A renormalized lower bound for the O'Brien–Fendley chain

Each site n ∈ ℤ has a spin ½, with Pauli matrices Xₙ, Yₙ, Zₙ, and

H = Σₙ [−XₙXₙ₊₁ − Zₙ + 2 (ZₙXₙ₊₁Xₙ₊₂ + XₙXₙ₊₁Zₙ₊₂)].

Bound the ground-state energy per site, e, by consistent marginals that a matrix-product tensor compresses.

Bounds are rounded outwards (lower ones down, upper ones up). Gaps come from the printed numbers.

Take the matrix-product state with A(↑) = [[−5, 3], [−3, −4]] and A(↓) = [[8, 2], [−2, 1]]. On the entries 11, 12, 22 of a symmetric M, its transfer map M → ΣAMAᵀ is [[89, 2, 13], [−1, 15, −10], [13, 20, 17]], with leading eigenvalue 91.09. Contracting with the left and right fixed points [[0.858, 0.030], [0.030, 0.142]] and [[0.858, −0.030], [−0.030, 0.142]] (shown rounded) gives ⟨XₙXₙ₊₁⟩ = 0.7056, ⟨Zₙ⟩ = −0.3527, ⟨ZₙXₙ₊₁Xₙ₊₂⟩ = −0.4166 and ⟨XₙXₙ₊₁Zₙ₊₂⟩ = −0.4166, so e ≤ −2.019. Bond dimension χ = 48 gives e ≤ −2.122. The best product state found has −1.787, which puts the correlation energy at about 0.335. Gaps to −2.122, in brackets below, are fractions of that.

Minimizing the energy over density matrices of a window whose left and right marginals agree gives e ≥ −4.00001 on 3 sites (561%), −2.929 on 4 (241%), −2.386 on 5 (79%), −2.331 on 6 (62%), −2.295 on 7 (52%) and −2.209 on 8 (26%), the last in 12 s.

Beyond six sites, keep only ω = (1⊗W⊗1)ρ(1⊗W⊗1)ᵀ, of side 4χ², where W sends the inner spins to the product of their matrices: ↑↑ → [[16, −27], [27, 7]], ↑↓ → [[−46, −7], [−16, −10]], ↓↑ → [[−46, 16], [7, −10]], ↓↓ → [[60, 18], [−18, −3]], and so on. If R and L multiply in one more spin's matrix on the right and on the left, the next length's ω′ ⪰ 0 has tr_right ω′ = (1⊗R)ω(1⊗R)ᵀ and tr_left ω′ = (L⊗1)ω(L⊗1)ᵀ. The state is also averaged over the rotation by π about z, which the six-site ρ must respect. The true state meets all these conditions whatever the tensor, so each entry below is a lower bound on e. A column ends when it stalls, closes the gap or grows costly.

sites | side of ρ | the tensor above | a χ = 3 tensor with energy −2.102 | a χ = 4 tensor with energy −2.107
8 | 256 | −2.327 (61%), 0.2 s | −2.272 (45%), 0.3 s | −2.240 (35%), 3 s
12 | 4096 | −2.327 (61%), 0.3 s | −2.268 (44%), 1 s | −2.231 (33%), 11 s
16 | 65536 | not run | −2.268 (44%), 2 s | −2.231 (33%), 21 s

With χ = 2, 3 or 4, compression by these tensors does no better than eight full sites. A random χ = 2 tensor gives −2.322 (60%) on 12 sites, which beats the tensor above there. Altogether −2.209 ≤ e ≤ −2.122. The lower bound comes from the uncompressed window of eight sites, and the upper from the state with χ = 48, by separate certificates that are not printed.

uncertified mean | optimum on 16 sites, χ = 4 | a trial state of large χ
XₙXₙ₊₁ | 0.0926 | 0.5372
Zₙ | 0.0424 | −0.2892
ZₙXₙ₊₁Xₙ₊₂ | −0.5238 | −0.4686
XₙXₙ₊₁Zₙ₊₂ | −0.5238 | −0.4686